Entropy of a lattice gas with plaquette interactions

Each site of the infinite square lattice is empty (0) or occupied (1). Every 2×2 block has Boltzmann weight 1 with no particle, one particle, just a diagonal pair or three particles; and is otherwise forbidden. Bound κ = lim Z^(1/N), where Z sums these weights on a rectangle of N sites with free boundaries. The entropy per site is ln κ.

Bounds are rounded outwards (lower ones down, upper ones up), and the gaps between them come from the printed numbers.

Let λₙ and μₙ be the growth factors of Z per row on an open strip and on a cylinder, with rows of n sites. Building Z column by column instead uses a matrix S that is symmetric, because the weights are mirror symmetric. Rayleigh's principle for S, with half of a strip as trial vector, gives κ^(n−m) ≥ λₙ/λₘ for odd m < n, and tr Sⁿ gives κⁿ ≤ μₙ for even n (Calkin–Wilf).

Each growth factor is the top eigenvalue of a transfer matrix T. Rows equivalent under spatial symmetry form one class. Entry (i, j) sums the weights of all rows of class j that can follow one of class i. Rows that are forbidden, or that nothing can follow, are left out.

Strip of 1, on 0, 1: T = [1 1; 1 1], so λ₁ = 2.
Strip of 2, on 00, 01, 11: T = [1 2 0; 1 1 1; 0 2 0] has the characteristic factor x³ − 2x² − 3x + 2, so λ₂ ≈ 2.8136. Closing it changes nothing, so μ₂ = λ₂.
Strip of 3, on 000, 001, 010, 011, 101, 111: T = [1 2 1 0 1 0; 1 1 1 1 0 0; 1 2 0 0 1 1; 0 1 0 1 1 0; 1 0 1 2 0 1; 0 0 1 0 1 0] has the characteristic factor x² − 2x − 9, so λ₃ = 1 + √10 ≈ 4.1623.
Cylinder of 3, on 000, 001, 011: T = [1 3 0; 1 2 0; 0 0 2] has the characteristic factor x² − 3x − 1, so μ₃ = (3 + √13)/2 ≈ 3.3028.
Strip of 4, on 0000, 0001, 0010, 0011, 0101, 0110, 0111, 1001, 1011, 1111: T = [1 2 2 0 2 0 0 1 0 0; 1 1 2 1 1 0 0 0 1 0; 1 2 1 0 1 0 1 1 0 0; 0 1 0 0 1 1 0 1 0 0; 1 1 1 1 1 0 1 0 1 1; 0 0 0 2 0 0 0 0 2 0; 0 0 1 0 1 0 0 0 1 0; 1 0 2 2 0 0 0 0 0 0; 0 1 0 0 1 1 1 0 1 0; 0 0 0 0 2 0 0 0 0 0] maps (45, 36, 36, 17, 34, 11, 14, 24, 18, 11) to (281, 222, 225, 105, 211, 70, 88, 151, 113, 68), so 222/36 ≤ λ₄ ≤ 70/11. Numerically, λ₄ ≈ 6.2244.
Cylinder of 4, on 0000, 0001, 0011, 0101, 0111, 1111: T = [1 4 0 2 0 0; 1 3 0 1 1 0; 0 0 2 0 0 0; 1 2 0 1 2 1; 0 1 0 1 1 0; 0 0 0 2 0 0] has the characteristic factor x⁵ − 6x⁴ − x³ + 18x² − 6x − 4, so μ₄ ≈ 5.6504.
Cylinder of 6, on 000000, 000001, 000011, 000101, 000111, 001001, 001011, 001111, 010101, 010111, 011011, 011111, 111111: T = [1 6 0 6 0 3 0 0 2 0 0 0 0; 1 5 0 4 1 2 0 0 1 1 0 0 0; 0 0 2 0 0 0 4 0 0 0 0 0 0; 1 4 0 3 2 1 0 0 1 2 0 1 0; 0 1 0 2 0 1 0 0 1 0 1 0 0; 1 4 0 2 2 2 0 0 0 0 0 0 0; 0 0 2 0 0 0 3 1 0 0 0 0 0; 0 0 0 0 0 0 2 0 0 0 0 0 0; 1 3 0 3 3 0 0 0 1 3 0 3 1; 0 1 0 2 0 0 0 0 1 1 1 1 0; 0 0 0 0 2 0 0 0 0 2 2 0 0; 0 0 0 1 0 0 0 0 1 1 0 0 0; 0 0 0 0 0 0 0 0 2 0 0 0 0], so μ₆ ≈ 12.662.

Each eigenvalue lies between a Rayleigh quotient and the largest ratio (Tv)ᵢ/vᵢ of a positive vector (Collatz–Wielandt), and what follows uses those enclosures unrounded, or the exact values. The table skips some odd n, takes the best m, and gives the least gap so far in ln κ over the entropy, Δ ≈ 0.421 per site.
n | m | κ ≥ | κ ≤ | gap/Δ | time
2 | 1 | 1.4068 | 1.6774 | 42% | <0.01 s
3 | 1 | 1.4426 | – | 36% | <0.01 s
4 | 3 | 1.4954 | 1.5418 | 7.3% | <0.01 s
5 | 3 | 1.5024 | – | 6.1% | <0.01 s
6 | 5 | 1.5159 | 1.5267 | 1.7% | <0.01 s
8 | 7 | 1.5214 | 1.5241 | 0.42% | <0.01 s
10 | 9 | 1.52281 | 1.52350 | 0.11% | 0.01 s
12 | 11 | 1.52315 | 1.52334 | 0.030% | 0.04 s
14 | 13 | 1.523246 | 1.523296 | 0.0078% | 0.2 s
16 | 15 | 1.523268 | 1.523283 | 0.0023% | 0.7 s

Parity matters here: μ₃^(1/3) = 1.489 is below κ.

Altogether 0.4208580 ≤ ln κ ≤ 0.4208679. With activities exp(∓0.01) for state 1, μ₁₆ gives κ ≤ 1.519238 and κ ≤ 1.527369. By convexity, with κ ≥ 1.523268, its share ρ of the sites obeys 0.2649 ≤ ρ ≤ 0.2689.